Boundary terms in a cluster bound for the extended Hubbard model on a branched chain with three sites per cell at n = 1

Spin-½ electrons move on an infinite one-dimensional lattice with sites A, B and C in each cell. Each cell's bonds, with the far end's cell offset in brackets, are of two types:
  α: A–C, B–C
  β: C–C(1)
Coordination numbers are 1 for A and B, and 4 for C.

  H = Σ_bonds [−t T_ij + V q_i q_j] + Σ_sites (U/2) q_i²,

with T_ij = Σ_σ (c†_iσ c_jσ + h.c.) and q_i = n_i − 1. Here t = 1, V = 0.5 and U = 4. There is n = 1 electron per site, and e is the ground-state energy per site.

Take the cluster A0 C0 A1 B1 C1 C2, with sites numbered 1 to 6 in that order. Sites are named by position, so B1 is site B of cell 1. Which equalities between the means of equivalent operators raise its lower bound on e most, once the weights of H's own terms are optimized?

Bounds are rounded outwards (lower ones down, upper ones up). Gaps and percentages come from the printed numbers.

Averaging a ground state over the lattice's symmetries keeps its energy and gives equivalent terms equal means. The equivalent sites are A ~ B. So if a cluster operator h has the same total coefficient, for each type of term, as one cell of H, then 3e = ⟨h⟩, which is at least the lowest level λ of h over all sectors of particle number and Sᶻ. Particle–hole symmetry makes a chemical potential unnecessary. A cluster's means refer to the lowest state of h, or to a mixture if there are several. The cluster has the bonds α 12 35 45, β 25 56. Equal weights give
  h = −(2/3)(T_12 + T_35 + T_45) − 0.5(T_25 + T_56) + (4/3)(q_1² + q_3² + q_4²) + (2/3)(q_2² + q_5² + q_6²) + (1/3)(q_1 q_2 + q_3 q_5 + q_4 q_5) + 0.25(q_2 q_5 + q_5 q_6),
and e ≥ −0.71788. The largest sector has 400 states. Some of the means that should agree are (uncertified)
  q_1² 0.232, q_3² 0.141, q_4² 0.141;
  q_2² 0.267, q_5² 0.357, q_6² 0.130;
  T_12 1.627, T_35 1.016, T_45 1.016;
  q_1 q_2 −0.219, q_3 q_5 −0.109, q_4 q_5 −0.109;
  T_25 0.528, T_56 0.913;
  q_2 q_5 −0.044, q_5 q_6 −0.097.
The optimized weights round to
  h = −0.01 T_12 − 1.99(T_35 + T_45)/2 − 0.51 T_25 − 0.49 T_56 + 0.08 q_1² + 3.92(q_3² + q_4²)/2 + 0.02 q_2² + 1.99 q_5² − 0.01 q_6² + 0.08 q_1 q_2 + 0.92(q_3 q_5 + q_4 q_5)/2 + 0.26 q_2 q_5 + 0.24 q_5 q_6.
With 0, 1, 2, … electrons the lowest levels are about 7.50, 3.01, 0.004, −1.41, −1.60, −1.703, −1.704, −1.703, −1.60, −1.41, 0.004, 3.01, 7.50. The proved minimum gives e ≥ −1.70427/3 = −0.56809. A separate certificate, not shown, has less rounded coefficients, and its own minimum over all particle numbers gives −0.56793.

Upper bounds come from trial states. Uncorrelated sites, filled at random so as to minimize just the on-site terms, have energy 0. A Hartree–Fock state in a doubled cell (local spins up to 0.44, hardly any net spin) gives e ≤ −0.48365. Matrix-product states of bond dimension 16, 40 and 100 give e ≤ −0.54040, −0.54298 and −0.54326. A gap is the distance from a lower bound to −0.54326, relative to the energy 0.54326 gained over the uncorrelated sites.

If operators F and G are equivalent in the lattice, a multiple of F − G may be added to h, and the best one forces ⟨F⟩ = ⟨G⟩. We write S_i for the spin at i, X_ij = Σ_σ (c†_iσ c_jσ + h.c.)(n_i,−σ − ½), S_ij = ½ c†_i σ c_j + h.c. (σ being the Pauli matrices) and R_kij = c†_k↑ c†_k↓ (c_i↓ c_j↑ + c_j↓ c_i↑) + h.c. For the five types of operator whose means disagree most, among simple ones on up to three orbitals, imposing just the most violated relation gives
  S_3·S_6 − S_1·S_5, with mean 0.071: e ≥ −0.56661;
  S_3·S_5 − S_1·S_2, with mean 0.067: e ≥ −0.56625;
  X_64 − X_51, with mean 0.067: e ≥ −0.56607;
  X_36 − X_15, with mean 0.058: e ≥ −0.56603;
  S_1·S_24 − S_4·S_15, with mean 0.048: e ≥ −0.56780.
Each step below makes such trials and keeps the best, reoptimizing all coefficients. An arrow is a translation, and ~ another symmetry.
step | F | G | their sites | ⟨F⟩, ⟨G⟩ before | both after | lower bound | its rise as a share of the starting gap
1 | X_36 | X_15 | A1 C2 → A0 C1 | 0.078, 0.020 | 0.060 | −0.56603 | 7.7%
2 | S_2·S_15 | S_5·S_36 | C0 A0 C1 → C1 A1 C2 | −0.091, −0.149 | −0.132 | −0.56425 | 7.2%
3 | R_215 | R_536 | C0 A0 C1 → C1 A1 C2 | 0.178, 0.144 | 0.148 | −0.56318 | 4.3%
4 | X_32 | X_36 | A1 C0 ~ A1 C2 | 0.083, 0.059 | 0.069 | −0.56280 | 1.5%
5 | X_64 | X_51 | C2 B1 ~ C1 A0 | 0.080, 0.051 | 0.054 | −0.56247 | 1.3%
6 | S_2·S_15 | S_5·S_23 | C0 A0 C1 ~ C1 C0 A1 | −0.124, −0.138 | −0.130 | −0.56220 | 1.1%
7 | q_2 T_46 | q_6 T_23 | C0 B1 C2 ~ C2 C0 A1 | 0.025, 0.009 | 0.019 | −0.56210 | 0.4%
8 | q_5 T_23 | q_2 T_15 | C1 C0 A1 ~ C0 A0 C1 | −0.142, −0.151 | −0.144 | −0.56200 | 0.4%
9 | X_62 | X_26 | C2 C0 ~ C0 C2 | 0.009, −0.025 | −0.007 | −0.56193 | 0.3%

At step 3 the largest mismatch, 0.069 between S_2·S_4 and S_1·S_5, would have gained 0.00039, against 0.00107 for the one kept.

Optimizing the weights of H's terms imposes 10 relations and gives −0.56793. Whole families, with P_ij = c†_i↑ c†_i↓ c_j↓ c_j↑ + h.c. and Y_ij = Σ_σ (c†_iσ c_jσ + h.c.)(n_i,−σ − n_j,−σ)², add to that:
family | more relations | lower bound | share of that gap closed
+ q_k² S_i·S_j | 28 | −0.56372 | 17%
+ X_ij | 10 | −0.56411 | 15%
+ S_i·S_j | 7 | −0.56468 | 13%
+ P_ij | 7 | −0.56542 | 10%
+ q_i q_j | 4 | −0.56601 | 7.8%
+ Y_ij | 3 | −0.56627 | 6.7%
+ R_kij | 14 | −0.56636 | 6.4%
+ q_k² T_ij | 14 | −0.56637 | 6.3%
+ S_k·S_ij | 14 | −0.56719 | 3.0%
+ q_i² q_j² | 7 | −0.56720 | 3.0%
+ q_k T_ij | 14 | −0.56748 | 1.8%
+ the families on up to two orbitals together | 38 | −0.56215 | 23%
+ the families on up to three orbitals together | 122 | −0.56025 | 31%
The first eight families' largest mismatches at the optimized weights are q_5² S_3·S_6 0.023 against q_2² S_1·S_5 −0.022; X_63 0.080 against X_51 0.013; S_3·S_6 0.133 against S_1·S_5 0.062; P_15 −0.0003 against P_36 −0.012; q_1 q_5 0.004 against q_3 q_6 −0.011; Y_12 0.828 against Y_45 0.787; R_215 0.185 against R_546 0.145; q_5² T_12 0.278 against q_6² T_35 0.255.
The last row took 29 s from a warm start, and the nine chosen relations reach 78% of its gain over their starting point.

The gap 0.01699 of the best bound splits among the terms of H by the difference of their uncertified means:
term | coefficient per site | mean in the bound | in the best trial state | part of the gap
q_i² on A and B | 4/3 | 0.11818 | 0.12488 | 0.0089
q_i² on C | 2/3 | 0.29960 | 0.28853 | −0.0074
T_ij on α bonds | −2/3 | 0.96274 | 1.00315 | −0.0269
q_i q_j on α bonds | 1/3 | −0.09012 | −0.09610 | −0.0020
T_ij on β bonds | −1/3 | 0.70749 | 0.58176 | 0.0419
q_i q_j on β bonds | 1/6 | −0.05914 | −0.04442 | 0.0025

Result: −0.56025 ≤ e ≤ −0.54326, a gap of 3.1%. The lower bound comes from adding the families on up to three orbitals together, by a separate certificate that is not shown. The best mean-field energy found, −0.48365, is too high by 0.05961 to 0.07660.